Seven electrons in a two-dimensional parabolic dot

N = 7 electrons have H = Σ½(pᵢ² + rᵢ²) + ΣV(rᵢⱼ) on ℝ², in oscillator units, with V = 1/r for each of 21 pair distances r. The ratio of the oscillator length to the effective Bohr radius is thus 1. E is the ground-state energy.

Bounds are rounded outwards (lower ones down, upper ones up), and the constants in the Onsager bound in the safe direction. Gaps come from the printed numbers.

Filling shells gives 2 × 1 + 4 × 2 + 1 × 3 = 13 for V = 0, of which 12 is internal. Keeping fractions x of the internal kinetic energy and y of the trap leaves 12√(xy).

Tangent: convexity in r² gives 1/r ≥ 3/(2 × 2.4) − r²/(2 × 2.4³). Over 21 pairs that uses 7 × 1/2.4³ = 0.50637 of the trap, so E ≥ 1 + 12√0.49363 + 31.5/2.4, at least 22.55.

Pairs: give them 0.5 of the kinetic energy and 0.78 of the trap, as 1p²/7 + 0.78r²/14 + 1/r each. Its levels are certified to be at least 0.8741 if even and 0.9098 if odd, and the Young diagram [2³,1] allows the most even pairs, (21 − 6)/2 = 7.5. So E ≥ 1 + 12√(0.5 × 0.22) + 7.5 × 0.8741 + 13.5 × 0.9098 ≥ 23.81. Giving them everything, as Hall and Post do, yields 23.68.

Onsager: centre a countercharge 7 on the centre of mass, ρ = 0, with surface density ∝ √(3.3² − ρ²). In the plane its potential is at least 5.25π(1 − ρ²/21.78)/3.3, and its self-energy is 14.7π/3.3. Spreading each electron on a sphere of radius 3.3/√21 costs at most √21/3.3. As field energy is positive, ΣV + 0.45896 × ½Σρᵢ² ≥ 1 × (20.991 − 9.721) up to rounding, so E ≥ 1 + 12√0.54104 + 11.270, at least 21.09.

From above, average the C(6, 1) determinants of least quanta at internal frequency Ω. By relative quanta q, with 1/r in units of √(πΩ/2):
q | pairs | ⟨1/r⟩ | product
0 | 21/4 | 1 | 5.2500
1 | 12 | 1/2 | 6.0000
2 | 9/4 | 1/2 | 1.1250
3 | 3/2 | 3/8 | 0.5625
The sum is 12.9375, so the energy is 1 + 6(Ω + 1/Ω) + 16.2148√Ω, and Ω = 0.6 gives E ≤ 27.16.

Relative to the shift 27.16 − 13, the gaps are 33% for the tangent, 24% for pairs and 43% for Onsager, so 23.81 ≤ E ≤ 27.16.

For other N:
N | free | tangent point | tangent bound | radius | Onsager | Ω | upper
3 | 4 | 1.95 | 5.62 | 3.1 | 4.82 | 0.68 | 6.56
6 | 10 | 2.25 | 17.19 | 3.15 | 15.73 | 0.6 | 20.67
8 | 16 | 2.5 | 28.27 | 3.4 | 26.90 | 0.6 | 34.15
14 | 36 | 2.9 | 70.91 | 3.8 | 72.14 | 0.55 | 87.30